Where Temple's bound loses for ¹Σ⁺, ³Σ⁺ and ³Π in He₃H⁵⁺ (line with spacings R, 2R/3 and R, R = 1.25 bohr)

Two electrons move in the continuum around fixed nuclei: He(1), He(2), H and He(3) lie on a line in that order, with spacings R, 2R/3 and R, where R = 1.25. In atomic units Ĥ = h₁ + h₂ + 1/r₁₂, with h = −∇²/2 − 2/r_He(1) − 2/r_He(2) − 1/r_H − 2/r_He(3). Energies omit the nuclear repulsion, 2/0.8333 + 2/1.25 + 4/1.25 + 2/2.0833 + 4/2.0833 + 4/3.3333 ≈ 11.280. The point group is C∞v, of whose rotations about the z axis only multiples of 45° are used to sort the states. In each of the sectors ¹Σ⁺ (totally symmetric), ³Σ⁺ and ³Π (transforming like x), the levels are E₀ ≤ E₁ ≤ …, with each multiplet counted once. How is a trial function's residual spread over kinetic energy, and what does weighting it gain?

Bounds are rounded outwards (lower ones and ρ down, upper ones up), and gaps and percentages come from the printed numbers. Gaps, w and w·m are rounded up, and shares of ‖r‖² down.

Certified lower bounds on the levels of h include −5.795 (1σ), −4.641 (2σ), −4.160 (3σ), −3.067 (1π) and −2.364 (2π). Their sums bound the levels of Ĥ, as the repulsion is positive. Bazley's projection, 1/r₁₂ ≥ (Q r₁₂ Q)⁻¹ with Q spanned by the pairs of 38 orbitals, restores part of it:

sector | some low configurations without repulsion | Bazley's E₀ ≥ | Bazley's E₁ ≥
¹Σ⁺ | (1σ)² −11.590, 1σ 2σ −10.436, 1σ 3σ −9.955 | −10.514 | −9.701
³Σ⁺ | 1σ 2σ −10.436, 1σ 3σ −9.955, 2σ 3σ −8.801 | −9.866 | −9.350
³Π | 1σ 1π −8.862, 1σ 2π −8.159, 2σ 1π −7.708 | −8.221 | −7.656

For a normalized ψ of K symmetrized correlated Gaussians, λ = ⟨Ĥ⟩ is an upper bound and r = (Ĥ − λ)ψ is the residual. If λ < ρ ≤ E₁, then (Ĥ − E₀)(Ĥ − ρ) ≥ 0, which gives Temple's E₀ ≥ λ − ‖r‖²/(ρ − λ). Even with half its kinetic energy, h is certified to stay above −8.5. So with T the electrons' kinetic energy and any s > 0, Ĥ + c ≥ (T + s)/2 for c = 17 + s/2. Dividing the product by Ĥ + c discounts the residual's short wavelengths, and gives the weighted bound E₀ ≥ λ − μ(ρ + c)/(ρ − λ) for a certified μ ≥ 2⟨r|(T + s)⁻¹|r⟩. Both norms are rounded up far enough to cover the rounding of λ.

Both norms come from m(t) = ⟨r|exp(−tT)|r⟩, in which kinetic energies above about 1/t are damped: ‖r‖² = m(0), and μ must be at least 2∫exp(−st)m(t)dt over t > 0. That integrand is convex, so trapezoids overestimate it, and any μ ≥ Σ w·m will do. The weight w is exp(−st) times the lengths of the intervals beside t, with 2/s for the unbounded one. Each sector's first table has m for several bases, and that sum for the largest, all rounded up. Its second compares some smaller bases' gaps with their error, estimated by the height δ of their λ above the best one.

¹Σ⁺ has ρ = −9.701, s = 2 and c = 18:

t | m, K = 16 | m, K = 64 | m, K = 256 | w | w·m
0 | 5.32 | 1.53 | 0.229 | 2.00×10⁻⁵ | 4.58×10⁻⁶
2×10⁻⁵ | not computed | not computed | 0.0181 | 0.000100 | 1.81×10⁻⁶
0.0001 | not computed | 0.448 | 0.00597 | 0.000480 | 2.87×10⁻⁶
0.0005 | 2.62 | 0.169 | 0.00189 | 0.00190 | 3.60×10⁻⁶
0.002 | 1.35 | 0.0626 | 0.000642 | 0.00947 | 6.08×10⁻⁶
0.01 | 0.441 | 0.0176 | 0.000163 | 0.0471 | 7.68×10⁻⁶
0.05 | 0.0927 | 0.00309 | 2.66×10⁻⁵ | 0.172 | 4.58×10⁻⁶
0.2 | 0.0124 | 0.000347 | 2.99×10⁻⁶ | 0.637 | 1.91×10⁻⁶
1 | 0.000865 | 1.82×10⁻⁵ | 1.42×10⁻⁷ | 0.244 | 3.47×10⁻⁸

The sum is at most 3.32×10⁻⁵. With μ = 3.32×10⁻⁵ and λ = −10.449350 the gap is 3.32×10⁻⁵·8.299/0.748350 ≤ 0.000369, against Temple's 0.229/0.748350 ≤ 0.307. So E₀ ∈ [−10.449719, −10.449350].

K | λ | δ | ‖r‖² | μ | Temple gap/δ | weighted gap/δ
2 | −10.052 | 0.397 | 9.58 | 0.527 | 69 | 31
4 | −10.250 | 0.199 | 8.78 | 0.350 | 80 | 27
8 | −10.368 | 0.0814 | 6.69 | 0.143 | 123 | 22
16 | −10.418 | 0.0314 | 5.32 | 0.0654 | 236 | 24
64 | −10.4482 | 0.00115 | 1.53 | 0.00287 | 1781 | 28

³Σ⁺ has ρ = −9.35, s = 2 and c = 18:

t | m, K = 16 | m, K = 64 | m, K = 256 | w | w·m
0 | 6.30 | 1.70 | 0.301 | 5.00×10⁻⁶ | 1.51×10⁻⁶
5×10⁻⁶ | not computed | not computed | 0.0613 | 2.00×10⁻⁵ | 1.23×10⁻⁶
2×10⁻⁵ | not computed | not computed | 0.0215 | 9.50×10⁻⁵ | 2.05×10⁻⁶
0.0001 | not computed | 0.518 | 0.00621 | 0.000480 | 2.99×10⁻⁶
0.0005 | not computed | 0.183 | 0.00178 | 0.00190 | 3.39×10⁻⁶
0.002 | 1.87 | 0.0650 | 0.000613 | 0.00947 | 5.81×10⁻⁶
0.01 | 0.535 | 0.0178 | 0.000165 | 0.0471 | 7.78×10⁻⁶
0.05 | 0.116 | 0.00339 | 2.67×10⁻⁵ | 0.172 | 4.60×10⁻⁶
0.2 | 0.0171 | 0.000411 | 3.09×10⁻⁶ | 0.637 | 1.97×10⁻⁶
1 | 0.000871 | 2.15×10⁻⁵ | 1.59×10⁻⁷ | 0.244 | 3.88×10⁻⁸

The sum is at most 3.14×10⁻⁵. With μ = 3.14×10⁻⁵ and λ = −9.849468 the gap is 3.14×10⁻⁵·8.65/0.499468 ≤ 0.000544, against Temple's 0.301/0.499468 ≤ 0.603. So E₀ ∈ [−9.850012, −9.849468].

K | λ | δ | ‖r‖² | μ | Temple gap/δ | weighted gap/δ
4 | −9.568 | 0.281 | 9.64 | 0.372 | 157 | 53
8 | −9.716 | 0.133 | 8.26 | 0.254 | 170 | 45
16 | −9.810 | 0.0395 | 6.30 | 0.0873 | 347 | 42
64 | −9.8482 | 0.00127 | 1.70 | 0.00308 | 2687 | 42

³Π has ρ = −7.656, s = 5 and c = 19.5 (its Gaussians also reach ³Φ, which Bazley's bound puts above −7.045):

t | m, K = 16 | m, K = 64 | m, K = 256 | w | w·m
0 | 2.30 | 0.793 | 0.152 | 2.00×10⁻⁵ | 3.04×10⁻⁶
2×10⁻⁵ | not computed | not computed | 0.0158 | 0.000100 | 1.58×10⁻⁶
0.0001 | not computed | 0.215 | 0.00630 | 0.000480 | 3.03×10⁻⁶
0.0005 | 0.872 | 0.0846 | 0.00238 | 0.00190 | 4.53×10⁻⁶
0.002 | 0.406 | 0.0343 | 0.00108 | 0.00941 | 1.02×10⁻⁵
0.01 | 0.183 | 0.0107 | 0.000408 | 0.0457 | 1.87×10⁻⁵
0.05 | 0.0597 | 0.00217 | 9.84×10⁻⁵ | 0.148 | 1.46×10⁻⁵
0.2 | 0.0105 | 0.000274 | 1.40×10⁻⁵ | 0.203 | 2.85×10⁻⁶

The sum is at most 5.86×10⁻⁵. With μ = 5.87×10⁻⁵ and λ = −8.20356 the gap is 5.87×10⁻⁵·11.844/0.54756 ≤ 0.00127, against Temple's 0.152/0.54756 ≤ 0.278. So E₀ ∈ [−8.20483, −8.20356].

K | λ | δ | ‖r‖² | μ | Temple gap/δ | weighted gap/δ
1 | −7.738 | 0.466 | 5.90 | 0.470 | 154 | 146
2 | −7.927 | 0.277 | 5.42 | 0.229 | 72 | 36
4 | −8.065 | 0.139 | 5.12 | 0.158 | 90 | 33
8 | −8.154 | 0.0496 | 3.66 | 0.0637 | 148 | 31
16 | −8.185 | 0.0186 | 2.30 | 0.0260 | 234 | 31

At most 2.72 m(t) of ‖r‖² can lie at kinetic energies T < 1/t, so the rest lies higher. That share is shown for the largest basis, using a lower bound on its ‖r‖². The table also gives the factors by which the error and the two norms fall as K grows, and the enclosure's width relative to the ionization energy (the ion's ground energy, from a separate trial function, less this level's upper bound: −5.786 + 10.449 = 4.663 for ¹Σ⁺, −5.786 + 9.849 = 4.063 for ³Σ⁺, −5.786 + 8.203 = 2.417 for ³Π).

sector | share of ‖r‖² | K | δ falls by | μ by | ‖r‖² by | width | seconds for the largest basis
¹Σ⁺ | 1 − 2.72·0.0181/0.228 ≥ 78% at T > 50000 | 8 → 64 | 71 | 50 | 4.4 | 0.0079% | 27
³Σ⁺ | 1 − 2.72·0.0215/0.299 ≥ 80% at T > 50000 | 8 → 64 | 105 | 82 | 4.9 | 0.013% | 27
³Π | 1 − 2.72·0.0158/0.151 ≥ 71% at T > 50000 | 4 → 16 | 7.5 | 6.1 | 2.2 | 0.053% | 42